Stretching zero-point energy of FAgCl⁻

Consider the 2 bonds of FAgCl⁻, leaving out all other motion: 1 is Ag–F (2.040 Å, a = 1.8 Å⁻¹); 2 is Ag–Cl (2.348 Å, a = 1.58 Å⁻¹). With Δrᵢ a bond's extension and aᵢ its Morse parameter, let xᵢ = aᵢΔrᵢ ∈ ℝ, pᵢ = −i∂/∂xᵢ and yᵢ = 1 − exp(−xᵢ). Wilson's kinetic matrix and B3LYP/def2-TZVPPD force constants, rounded and without couplings under 0.4%, give symmetric matrices g and f. In cm⁻¹, H = p·gp + y·fy, with

p·gp = 3.39p₁² + 1.6p₂² − 0.9p₁p₂,
y·fy = 14100y₁² + 12800y₂² − 210y₁y₂.

Bound its lowest eigenvalue E. All claims are about this model, not about experiment.

Bounds, including any figure marked "at least" or "at most", are rounded outwards (lower ones down, upper ones up); within lower bounds, ε and d·η/2 are rounded up, and the bonds' energies down, while the full N is shrunk slightly. The percentages below come from the printed numbers.

Uncoupled, each bond would be a Morse oscillator with energy √(gᵢᵢfᵢᵢ) − gᵢᵢ/4, in all 217.782 + 142.708 = 360.490. Since |2gᵢⱼpᵢpⱼ| ≤ ε(gᵢᵢpᵢ² + gⱼⱼpⱼ²) for ε = |gᵢⱼ|/√(gᵢᵢgⱼⱼ), and likewise for f, paying for the cross terms leaves the shares (0.806, 0.806) of the gᵢᵢ and (0.992, 0.992) of the fᵢᵢ. So E ≥ 194.81 + 127.64 = 322.45, and with one quantum in bond 2 the next level is at least 575.8.

Completing a square with any vector field F(x) gives p·gp ≥ div F − F·g⁻¹F. Take F = N(y − η) for a matrix N with diagonal d, so that div F = Σdᵢ(1 − yᵢ), and put η = f⁻¹d/2. What remains is a quadratic form, and

E ≥ tr N − d·η/2 whenever f − Nᵀg⁻¹N ⪰ 0.

For N = diag(199.8, 124.6) that matrix has the pivots 1870, 8.37, and E ≥ 324.4 − 1.02. The choice N = √(gf) makes the matrix vanish. Its trace is half the sum of the harmonic frequencies 276.7, 443.8, which before their rounding is at least 360.2331. It has d = (218.04, 142.20) and η = (0.00777, 0.00562), whose unrounded values give d·η/2 ≤ 1.2470. A rounded version that passes the test exactly is N = [218.03, −16.98; −18.08, 142.19], which gives 358.973.

From above, take the product of exp(−bᵢ(1 − mᵢ)xᵢ + bᵢyᵢ), with b = (64.49, 89.44) and means ⟨y⟩ = m = (0.00779, 0.00565). Its energy is 179.61 (kinetic) + 179.62 (variances) + 1.26 (m·fm). Ritz's method multiplies it by polynomials in y. Each distance below is to the best opposite bound, 358.989566 or 358.989579, relative to the anharmonic correction 1.2470.

method | bound | distance | time
N diagonal | ≥ 323.38 | 2860% | 20 ms
N full (4 entries) | ≥ 358.9861 | 0.28% | 1 ms
degree 0 (1 function) | ≤ 360.5 | 121% | 10 ms
degree 2 (6 functions) | ≤ 359.004 | 1.2% | 10 ms
degree 4 (15 functions) | ≤ 358.98975 | 0.015% | 10 ms
degree 6 (28 functions) | ≤ 358.989579 | 0.0010% | 10 ms

Temple's inequality, with the variance 0.002750 at degree 6 and the next level's bound 575.8, gives E ≥ 358.989566. That beats the full N. So 358.989566 ≤ E ≤ 358.989579 for FAgCl⁻, and the uncoupled value is too high by at least 1.5.

Relative to the diagonal, bonds 1 and 2 are coupled by −0.193 in g and −0.008 in f, and their y's have correlation −0.091 in the Ritz state. Ignoring it costs at most 36 from below (N diagonal) and at most 1.6 from above (a product).

Gaps and ratios use the printed bounds unless stated. Intermediate decimals and uncertified values are each rounded from full precision. The final lower bound is from Temple's inequality. The rounded N that is printed proves less.